Ring puckering of 1,3-thiasiletane

Let x measure the puckering of the four-membered ring in 1,3-thiasiletane (SMILES C1[SiH2]CS1), as mass-weighted distance from planarity along a relaxed path, in units of 2.3 √u Å. In cm⁻¹, on the whole line,

H = −3.19 d²/dx² + V, V = −519.4x² + 408.5x⁴.

V was fitted to MP2/def2-TZVP energies for |x| ≤ 1.4 (rms error 2 cm⁻¹); the rounded numbers define H. Bound the lowest even and odd levels, E₀ and E₁, and their difference δ. All claims are about this model, not about experiment.

Bounds, including derived ones and any figure marked "at most", are rounded outwards (lower ones down, upper ones up). Widths, ratios and the percentage come from the printed numbers.

V has minima of −165.10 at x = ±0.797, with harmonic quantum 115.1. A tangent to V as a function of x² is an oscillator that lies under it:

V ≈ −166.28 + 1.846x² + 408.5(x² − 0.638)².

Dropping the last term gives E₀ ≥ −163.9, from −166.28 + √(3.19·1.846). That falls short of the best upper bound below by 98% of the zero-point energy, 54.55. The tangent at x² = 0.656 gives E₁ ≥ −154.0, from −175.79 + 3√(3.19·16.552).

Bazley and Fox keep part of what was dropped: R² ≥ RPR for any projector P. For that take

V = −1180.565 + 869.5x² + 408.5(x² − 1.7)².

Its oscillator has states |n⟩ at −1180.565 + 52.6660(2n + 1), and R = x² − 1.7 has ⟨n|R|n⟩ = 0.03029(2n + 1) − 1.7 and ⟨n + 2|R|n⟩ = 0.03029√((n + 1)(n + 2)). The rest of V is 408.5R². With P on the first N states of a given parity, only finitely many levels move. For N = 1, R|0⟩ = −1.67|0⟩ + 0.04283|2⟩, so the even block is

[10.98, −29.21; −29.21, −916.49],

with lowest eigenvalue at least −917.5; the first unmoved even level is −706.6. The smaller of the two bounds E₀, and is still below the tangent bound. Upper ends in the table are Ritz values in the same N + 1 states.

N | E₀ | E₁ | δ | width/final δ | time
1 | [−918, −23] | [−813, −29] | [−790, 889] | 4700 | 8 ms
2 | [−708, −57] | [−604, −71] | [−547, 637] | 3300 | 9 ms
4 | [−296, −104] | [−198, −107] | [−94, 189] | 790 | 8 ms
6 | [−110.74, −110.53] | [−110.39, −110.18] | [0.14, 0.56] | 1.2 | 10 ms
8 | [−110.5565, −110.5513] | [−110.19298, −110.19259] | [0.3583, 0.3640] | 0.016 | 10 ms
10 | [−110.552039, −110.551941] | [−110.192669, −110.192655] | [0.35927, 0.35939] | 0.00033 | 10 ms
12 | [−110.5519516, −110.5519502] | [−110.19265698, −110.19265673] | [0.3592932, 0.3592949] | 4.7×10⁻⁶ | 10 ms

The two brackets separate at N = 6. At N = 4 the lower bound on E₀ is off by at most 190 and the upper one by at most 6.6. The last row also gives E₂ in [−22.317724, −22.317716] and E₃ in [−9.6480757, −9.6480707]. Since E₀ < V(0) = 0, the ground state of 1,3-thiasiletane dips at planarity; the higher eigenvalues of the last row's matrices show that exactly 4 levels lie below the barrier. The splitting is 10.771 to 10.772 GHz. E₃ − E₂ is 35 times δ. The semiclassical estimate 115.1·exp(−4.498)/√(eπ) = 0.438, with the barrier integral at the harmonic level, is 1.22 times δ.

With the same V and other masses, and R chosen afresh for each:

change | kinetic coefficient | N | E₀ | δ | lower end/0.3592932
D for H throughout | 2.3 | 12 | [−118.265, −118.264] | [0.087486, 0.087489] | 0.243
T for H throughout | 1.82 | 14 | [−123.195, −123.194] | [0.027411, 0.027413] | 0.0763

Gaps and ratios use the printed bounds unless stated. Intermediate decimals and uncertified values are each rounded from full precision. The final bounds are the row N = 12, and the worked block is the row N = 1.